Ising model on the hyperkagome lattice, with J₁, J₂, J₂′, J₂‴ and h

The infinite hyperkagome lattice has sites (1,−1,−1), (2,0,−1), (−1,1,−1), (1,0,0), (0,1,0), (−1,2,0), (−1,−1,1), (0,0,1), (2,2,1), (0,−1,2), (2,1,2), (1,2,2), repeated with periods (4,0,0), (0,4,0) and (0,0,4), with metric R² = x² + y² + z². Each site has a spin σ = ±1, and H = Σ J σᵢσⱼ − Σ h σᵢ, counting each pair once, with couplings labelled by symmetry class.

class | R² | example | pairs per site
1 | 2 | (1,0,0) to (0,1,0) | 2
2 | 6 | (2,0,−1) to (0,1,0) | 2
2′ | 6 | (1,0,0) to (−1,−1,1) | 1
2‴ | 6 | (1,0,0) to (2,2,1) | 1

Bound the ground-state energy per site, E₀, for (J₁, J₂, J₂′, J₂‴, h) = (−10, 10, 9, 8, 33), (−4, 2, 1, 1, 1) and (10, 5, 2, −7, 45).

With spatial averages M = ⟨σ⟩ and C = ⟨σᵢσⱼ⟩, the energy per site is E = 2J₁C₁ + 2J₂C₂ + J₂′C₂′ + J₂‴C₂‴ − hM. An inequality that holds in every state of a small cluster can be averaged over all the cluster's symmetry images. That makes it a linear constraint on these moments in any configuration, periodic or not. Below, a, b, c, … are the values on a cluster's sites, in order, and brackets give the classes of their pairs. Each step adds a constraint that the last optimum violates, and minimizes E again. The steps were picked from a wider search, with the final certificate known.

For (−10, 10, 9, 8, 33), E = −33M − 20C₁ + 20C₂ + 9C₂′ + 8C₂‴. Term by term, E ≥ −90 at the moments (M, C₁, C₂, C₂′, C₂‴) = (1, 1, −1, −1, −1).
On the pair a (2,0,−1), b (0,1,0) [in class 2], L₁ = ⟨(1−a)(1−b)⟩ = 1 − 2M + C₂ ≥ 0. It was −2 at the last optimum; now linear programming gives E ≥ −57 at (0, 1, −1, −1, −1).
On the triangle a (1,−1,−1), b (1,0,0), c (0,1,0) [ab, bc in class 1; ac in 2′], ⟨(a−b+c)²⟩ = 3 − 4C₁ + 2C₂′ ≥ 1, as the sum is odd, so L₂ = 1 − 2C₁ + C₂′ ≥ 0. It was −2; now E ≥ −39 at (0, 1, −1, 1, −1).
On (−1,2,0), (0,0,1), (−2,1,2) [ab, ac in 2; bc in 2‴], (a+b+c)² ≥ 1 gives L₃ = 1 + 2C₂ + C₂‴ ≥ 0. It was −2; now E ≥ −71/2 at (1/2, 1, 0, 1, −1).
On (1,0,0), (2,2,1) [in class 2‴], L₄ = ⟨(1−a)(1−b)⟩ = 1 − 2M + C₂‴ ≥ 0. It was −1; now E ≥ −94/3 at (1/3, 1, −1/3, 1, −1/3).
On (2,0,−1), (1,0,0), (0,1,0) [ab, bc in 1; ac in 2], (a−b+c)² ≥ 1 gives L₅ = 1 − 2C₁ + C₂ ≥ 0. It was −4/3; now E ≥ −30 at (1/3, 1/3, −1/3, −1/3, −1/3).
On a (2,1,−2), b (1,2,−2), c (2,0,−1), d (1,0,0), e (0,1,0), f (3,2,0), add these lines, whose means follow the arrows:
  −(b + c + e + f) → −4M
  −(ab + ac + cd) − 2de → −5C₁
  2(bc + ce) → 4C₂
  ad + cf → 2C₂′
  2be → 2C₂‴
  bf + df − (ae + bd) → 0, in a further class 3, with R² = 8
Over 2⁶ states the least sum is −5, so L₆ = 5 − 4M − 5C₁ + 4C₂ + 2C₂′ + 2C₂‴ ≥ 0. It was −2/3; now E ≥ −227/8 at (3/8, 0, −1/4, −1, −1/4).
On (1,0,0), (−1,−1,1) [in class 2′], L₇ = ⟨(1−a)(1−b)⟩ = 1 − 2M + C₂′ ≥ 0. It was −3/4; now E ≥ −28 at (3/7, 3/7, −1/7, −1/7, −1/7).
The certificate is E + 28 = 8L₁ + (5/2)L₂ + 2L₄ + 3L₆ + (1/2)L₇, in which no term is negative. From above, a search of periodic cells suggests σ = −1 only at (1,2,−14), (0,3,−14), (1,3,−13), (2,2,−11), (2,1,−10), (1,2,−10), (0,0,−7), (3,3,−7), (0,3,−6), (3,2,−4), (2,2,−3), (3,3,−3), (1,0,0), (0,1,0), (0,0,1), (3,1,3), (0,1,4), (3,2,4), (2,0,7), (1,3,7), (1,0,8), (2,0,11), (1,3,11), (1,0,12), (2,1,14), (2,0,15), (3,1,15), with periods (4,0,0), (0,4,0), (0,0,32) (96-site cell). Per cell 54 of 192, 108 of 192, 54 of 96 and 54 of 96 pairs are antiparallel, and the moments are (7/16, 7/16, −1/8, −1/8, −1/8), so −28 ≤ E₀ ≤ −445/16. The gap, 3·(1/16) = 3/16, comes from L₆ = 1/16. The search did not close it.
Relative to the ordering energy (a uniformly random configuration’s energy minus this one’s), 445/16, the gap went 224%, 105%, 40%, 28%, 13%, 7.9%, 2.0%, 0.67%, and dropping one constraint widens it to 29% (L₁), 15% (L₄), 7.9% (L₆) or 2.0% (L₇). Dropping just L₂ costs nothing. The simpler choice of σ = −1 only at (0,3,−6), (3,2,−4), (2,2,−3), (3,3,−3), (1,0,0), (0,1,0), (0,0,1), (2,1,2), (2,0,3), (3,1,3), (2,2,5), (2,1,6), (1,2,6), (0,0,9), (3,3,9), with periods (4,0,0), (0,4,0), (0,0,16) (48-site cell) has moments (3/8, 3/8, −5/24, −1/4, −1/12), so the certificate's nonzero terms are L₁ = 1/24, L₄ = 1/6 and L₆ = 1/8, and it lies 8·(1/24) + 2·(1/6) + 3·(1/8) = 25/24 above the lower bound.

For (−4, 2, 1, 1, 1), E = −M − 8C₁ + 4C₂ + C₂′ + C₂‴. With L₁ to L₇, E ≥ −5 at (1/7, 3/7, −1/7, −1/7, −5/7).
On a (1,−1,−1), b (−2,0,−1), c (−1,1,−1), d (−1,−2,0), e (1,0,0), f (0,1,0), g (−1,−1,1), k (0,0,1), add:
  −2(a + b + d + k) → −8M
  −(ae + ek) − 2(bc + cf + fk) − 3(dg + gk) → −14C₁
  3(ak + dk) + 2(bf + fg) → 10C₂
  2ck + eg → 3C₂′
  3ad + 2bg → 5C₂‴
  2ac − (ag + de) → 0, in class 3
Over 2⁸ states the least sum is −12, so L₈ = 12 − 8M − 14C₁ + 10C₂ + 3C₂′ + 5C₂‴ ≥ 0. It was −4/7, but (0, 1/2, 0, 0, −1) still reaches −5.
On (1,2,−2), (1,0,0), (3,2,0) [all pairs in class 3], (a+b+c)² ≥ 1 gives 1 + 3C₃ ≥ 0. On a (0,1,0), b (−1,2,0), c (0,0,1), d (−2,2,1), e (−2,1,2) [ab, ac, bd, de in 1; bc, be in 2; ad in 2′; ce in 2‴; ae, cd in 3], ⟨(b+c+e−a−d)²⟩ = 5 − 8C₁ + 4C₂ + 2C₂′ + 2C₂‴ − 4C₃ ≥ 1, so 2 − 4C₁ + 2C₂ + C₂′ + C₂‴ − 2C₃ ≥ 0. Adding these two with weights 2 and 3 cancels C₃ and leaves L₉ = 8 − 12C₁ + 6C₂ + 3C₂′ + 3C₂‴ ≥ 0. It was −1; now E ≥ −73/15 at (1/5, 7/15, −1/15, −1/15, −3/5).
The certificate is E + 73/15 = (3/10)L₂ + (1/10)L₄ + (11/5)L₅ + (1/10)L₈ + (2/15)L₉. Take σ = −1 only at (2,2,−7), (2,1,−6), (1,2,−6), (2,0,−5), (1,3,−5), (1,0,−4), (2,1,−2), (2,0,−1), (3,1,−1), (1,0,0), (0,1,0), (0,0,1), (3,1,3), (0,1,4), (3,2,4), (0,0,5), (3,3,5), (0,3,6), (3,2,8), (2,2,9), (3,3,9), (1,2,10), (0,3,10), (1,3,11), with periods (4,0,0), (0,4,0), (0,0,20) (60-site cell). Per cell 32 of 120, 64 of 120, 32 of 60 and 48 of 60 pairs are antiparallel, which matches the optimum, so E₀ = −73/15.
Relative to the ordering energy, 73/15, the gap went 2.7%, 2.7%, 0, and dropping one constraint reopens it to 2.7% (L₂), 1.0% (L₄), 58% (L₅), 0.78% (L₈) or 2.7% (L₉). For general couplings the multipliers are (6J₂′ + 3h − 4J₁ − 8J₂ − 6J₂‴)/10 on L₂, (8J₂‴ + h − 8J₁ − 16J₂ − 8J₂′)/10 on L₄, (h − 8J₁ − 6J₂ − 8J₂′ − 2J₂‴)/5 on L₅, (2J₁ + 4J₂ + 2J₂′ − 2J₂‴ + h)/10 on L₈ and (6J₂‴ − J₁ − 2J₂ − J₂′ − 3h)/15 on L₉. Varying h alone, the proof holds for 0 ≤ h ≤ 5/3.

For (10, 5, 2, −7, 45), E = −45M + 20C₁ + 10C₂ + 2C₂′ − 7C₂‴. With L₁ to L₉, E ≥ −60 at (1, −1, 1, 1, 1).
On (1,0,0), (0,1,0) [in class 1], L₁₀ = ⟨(1−a)(1−b)⟩ = 1 − 2M + C₁ ≥ 0. It was −2; now E ≥ −39 at (0, −1, −1, −1, 1).
On (1,0,0), (0,1,0), (0,0,1) [all pairs in class 1], (a+b+c)² ≥ 1 gives L₁₁ = 1 + 3C₁ ≥ 0. It was −2; now E ≥ −98/3 at (1/3, −1/3, −1/3, −1/3, 1).
On the tetrahedron a (1,0,0), b (0,1,0), c (−1,−1,1), d (0,0,1) [ab, ad, bd, cd in 1; bc in 2; ac in 2′], ⟨(a+b+c+d−1)²⟩ = 5 − 8M + 8C₁ + 2C₂ + 2C₂′ ≥ 1, so L₁₂ = 2 − 4M + 4C₁ + C₂ + C₂′ ≥ 0. It was −4/3; now E ≥ −30 at (1/3, −1/3, −1/3, 1, 1).
On a (3,1,−1), b (4,0,1), c (2,1,2), d (0,0,1), e (0,1,0), f (1,2,−2) [de in 1; ab, fa in 2′; bc, cd, ef in 2‴], one of a = b, b = c, c = d, d ≠ e, e = f, f = a must fail. Their failure rates obey 2(1 − C₂′)/2 + 3(1 − C₂‴)/2 + (1 + C₁)/2 ≥ 1, or L₁₃ = 4 + C₁ − 2C₂′ − 3C₂‴ ≥ 0. It was −4/3; now E ≥ −208/7 at (3/7, −1/7, −1/7, 3/7, 1).
On (1,0,0), (2,−2,1), (0,0,1) [ac in 1; ab in 2‴; bc in 3], (a−b+c)² ≥ 1 gives 1 + C₁ − C₂‴ − C₃ ≥ 0. On a (1,−1,−1), b (−1,1,−1), c (1,0,0), d (0,1,0), e (−1,−1,1), f (0,0,1) [ac, bd, cd, cf, df, ef in 1; af, bc, de in 2; ad, bf, ce in 2′; ab, ae, be in 3], ⟨(a+b+c+d+e+f−3)²⟩ = 15 − 36M + 12C₁ + 6C₂ + 6C₂′ + 6C₃ ≥ 1, so 7 − 18M + 6C₁ + 3C₂ + 3C₂′ + 3C₃ ≥ 0. Adding these two with weights 3 and 1 cancels C₃ and leaves L₁₄ = 10 − 18M + 9C₁ + 3C₂ + 3C₂′ − 3C₂‴ ≥ 0. It was −8/7; now E ≥ −1108/39 at (5/13, −3/13, −3/13, 9/13, 31/39).
On (1,0,0), (−1,2,0), (2,2,1) [ac in 2‴; ab in a further class 3′, with R² = 8; bc in a further class 4, with R² = 10], (b+c−a)² ≥ 1 gives 1 − C₂‴ − C₃′ + C₄ ≥ 0. On the tetrahedron a (−1,−2,0), b (1,0,0), c (2,−2,1), d (0,0,1) [bd in 1; ad in 2; bc in 2‴; ab, cd in 3; ac in 4], ⟨(a+b−c+d−1)²⟩ = 5 − 4M + 2C₁ + 2C₂ − 2C₂‴ − 2C₄ ≥ 1, so 2 − 2M + C₁ + C₂ − C₂‴ − C₄ ≥ 0. On a (−1,1,−1), b (1,0,0), c (0,1,0), d (−1,2,0), e (0,0,1) [ac, ad, bc, be, cd, ce in 1; ab, de in 2; ae in 2′; bd in 3′], ⟨(a+b+c+d+e−2)²⟩ = 9 − 20M + 12C₁ + 4C₂ + 2C₂′ + 2C₃′ ≥ 1, so 4 − 10M + 6C₁ + 2C₂ + C₂′ + C₃′ ≥ 0. Adding these three cancels C₃′ and C₄ and leaves L₁₅ = 7 − 12M + 7C₁ + 3C₂ + C₂′ − 2C₂‴ ≥ 0. It was −32/39; now E ≥ −248/9 at (5/9, 1/9, 1/9, 5/9, 1).
The certificate is E + 248/9 = (13/3)L₁ + (20/3)L₁₀ + (1/18)L₁₄ + (11/6)L₁₅ + (19/6)(1 − C₂‴). Take σ = −1 only at (3,2,−4), (0,3,−2), (3,1,−1), (0,0,1), (2,1,2), (1,0,4), (2,2,5), (1,3,7), with periods (4,0,0), (0,4,0), (0,0,12) (36-site cell). Per cell 32 of 72, 32 of 72, 8 of 36 and 0 of 36 pairs are antiparallel, which matches the optimum, so E₀ = −248/9.
Relative to the ordering energy, 248/9, the gap went 118%, 42%, 19%, 8.9%, 7.8%, 3.1%, 0, and dropping one constraint reopens it to 8.4% (L₁), 5.9% (L₁₀), 0.16% (L₁₄) or 3.1% (L₁₅). As C₂′ = 5/9 − (1/3)L₁ − (5/3)L₁₀ + (4/9)L₁₄ − (1/3)L₁₅ − (2/3)(1 − C₂‴), any configuration within ε of E₀ has 5/9 − (1/4)ε ≤ C₂′ ≤ 5/9 + 8ε.

The searches whose results were kept took 2 s.